Consistent marginals for the spin-(½, 1, ½) Ising–Heisenberg trimerized chain with rhombic anisotropy

Each cell n ∈ ℤ has spins aₙ, bₙ and cₙ of lengths ½, 1 and ½ (ħ = 1), and

H = Σₙ [aᶻₙbᶻₙ + bᶻₙcᶻₙ + 0.75 cₙ·aₙ₊₁ − 0.25 [(bˣₙ)² − (bʸₙ)²]].

Bound the ground-state energy per cell, e, by requiring a cluster's density matrix to look translation invariant.

Gaps and percentages come from the printed, rounded numbers, unless stated otherwise.

On the consecutive sites b₁, c₁, a₂, b₂, c₂, a₃, b₃ (written b₁…b₃), sharing each term equally among its copies gives

K = (1/2) (aᶻ₂bᶻ₂ + aᶻ₃bᶻ₃ + bᶻ₁cᶻ₁ + bᶻ₂cᶻ₂) + (3/8) (c₁·a₂ + c₂·a₃) − (1/12) [(bˣ₁)² − (bʸ₁)² + (bˣ₂)² − (bʸ₂)² + (bˣ₃)² − (bʸ₃)²],

whose translates add up to H. The sectors of K begin at −1.30021 for even parity of the number of steps down from all spins up and −1.071 for odd. So e ≥ −1.30021 (bounds are verified and rounded outwards). Averaged over translations, the true state has the same reduced density matrix (marginal) on b₁…b₂ and b₂…b₃, and minimizing ⟨K⟩ under that condition raises the bound to −1.29432. To see what matters, each row below requires one more operator to have the same mean on all its copies in the cluster. Each was picked for its gain and simplicity, from up to 13 tried at that step.

operator | copies' means in the previous optimal density matrix | e ≥ | part of the full gain so far | lost if only this row is dropped (from unrounded values)
(bˣₙ)² − (bʸₙ)² | 0.42, 0.25, 0.42 | −1.29569 | 77% | 66%
(bˣₙ)²cᶻₙbᶻₙ₊₁ | 0.276, 0.287 | −1.29526 | 84% | under 0.1%
bᶻₙcᶻₙ | −0.445, −0.432 | −1.29459 | 95% | 14%
aᶻₙbᶻₙ | −0.439, −0.441 | −1.29434 | 99.7% | 4%

The multipliers of these conditions add terms that cancel between translates. Rounded, they give the certificate

K′ = 0.7 aᶻ₂bᶻ₂ + 0.3 aᶻ₃bᶻ₃ + 0.3 bᶻ₁cᶻ₁ + 0.7 bᶻ₂cᶻ₂ + 0.375 c₁·a₂ + 0.375 c₂·a₃ − 0.04 [(bˣ₁)² − (bʸ₁)²] − 0.17 [(bˣ₂)² − (bʸ₂)²] − 0.04 [(bˣ₃)² − (bʸ₃)²] + 0.02 (bˣ₁)²cᶻ₁bᶻ₂ − 0.02 (bˣ₂)²cᶻ₂bᶻ₃.

The sectors of K′ begin at −1.29453 for even parity and −1.159 for odd. So e ≥ −1.29453. The last row's −1.29434 uses the multipliers before rounding, and the full −1.29432 uses all the conditions, in separate certificates.

Matrix-product states of bond dimension χ give e ≤ −1.2907 (χ = 2) and −1.2908 (χ = 4 to 32). The best product state found has −1.2183, so the correlation energy is about 0.0725. The table's three lower bounds impose no condition, equal means for the terms of H, and equal marginals. The gap from the third to −1.2908 is given relative to the correlation energy.

best cluster tried of each length | states | no condition | terms of H | marginals | gap | time
b₁…b₂ | 36 | −1.3125 | −1.3125 | −1.3125 | 30% | 0.03 s
a₁…b₂ | 72 | −1.325 | −1.2998 | −1.2998 | 12% | 0.05 s
a₁…c₂ | 144 | −1.350 | −1.2998 | −1.2998 | 12% | 0.1 s
b₁…b₃ | 432 | −1.30021 | −1.29434 | −1.29432 | 4.9% | 2 s
c₁…a₄ | 576 | −1.305 | −1.2952 | −1.29511 | 5.9% | 4 s

Hence −1.29432 ≤ e ≤ −1.2908. The lower bound comes from the marginals on b₁…b₃, by a separate certificate that is not printed. On c₁…a₄, operators outside H close 2% of the gap left at −1.2952.

uncertified mean | optimum on 7 spins | on 8 | trial state
aᶻₙbᶻₙ | −0.440 | −0.439 | −0.446
bᶻₙcᶻₙ | −0.440 | −0.439 | −0.446
cₙ·aₙ₊₁ | −0.447 | −0.452 | −0.438
(bˣₙ)² − (bʸₙ)² | 0.315 | 0.313 | 0.280
(bˣₙ)²cᶻₙbᶻₙ₊₁ | 0.281 | 0.279 | 0.281

The optimum has entropy under 0.01 bits on b₁…b₃ but 0.98 on b₁…b₂, a drop that no translation-invariant state can have. On c₁…a₄ the drop is 0.98 bits.

With coefficient g on O = (bˣₙ)² − (bʸₙ)², equal marginals within c₁…a₄ and freshly optimized trial states with χ ≤ 16 give:

g | e ≥ | e ≤ | product state | gap | ⟨O⟩ at the optimum | in the trial state
−0.125 | −1.2655 | −1.2643 | −1.1953 | 1.7% | 0.159 | 0.142
−0.25 | −1.29511 | −1.2908 | −1.2183 | 5.9% | 0.313 | 0.280
−0.375 | −1.3432 | −1.3339 | −1.2555 | 12% | 0.453 | 0.409
−0.5 | −1.408 | −1.392 | −1.306 | 19% | 0.570 | 0.530
−0.75 | −1.573 | −1.554 | −1.438 | 16% | 0.735 | 0.758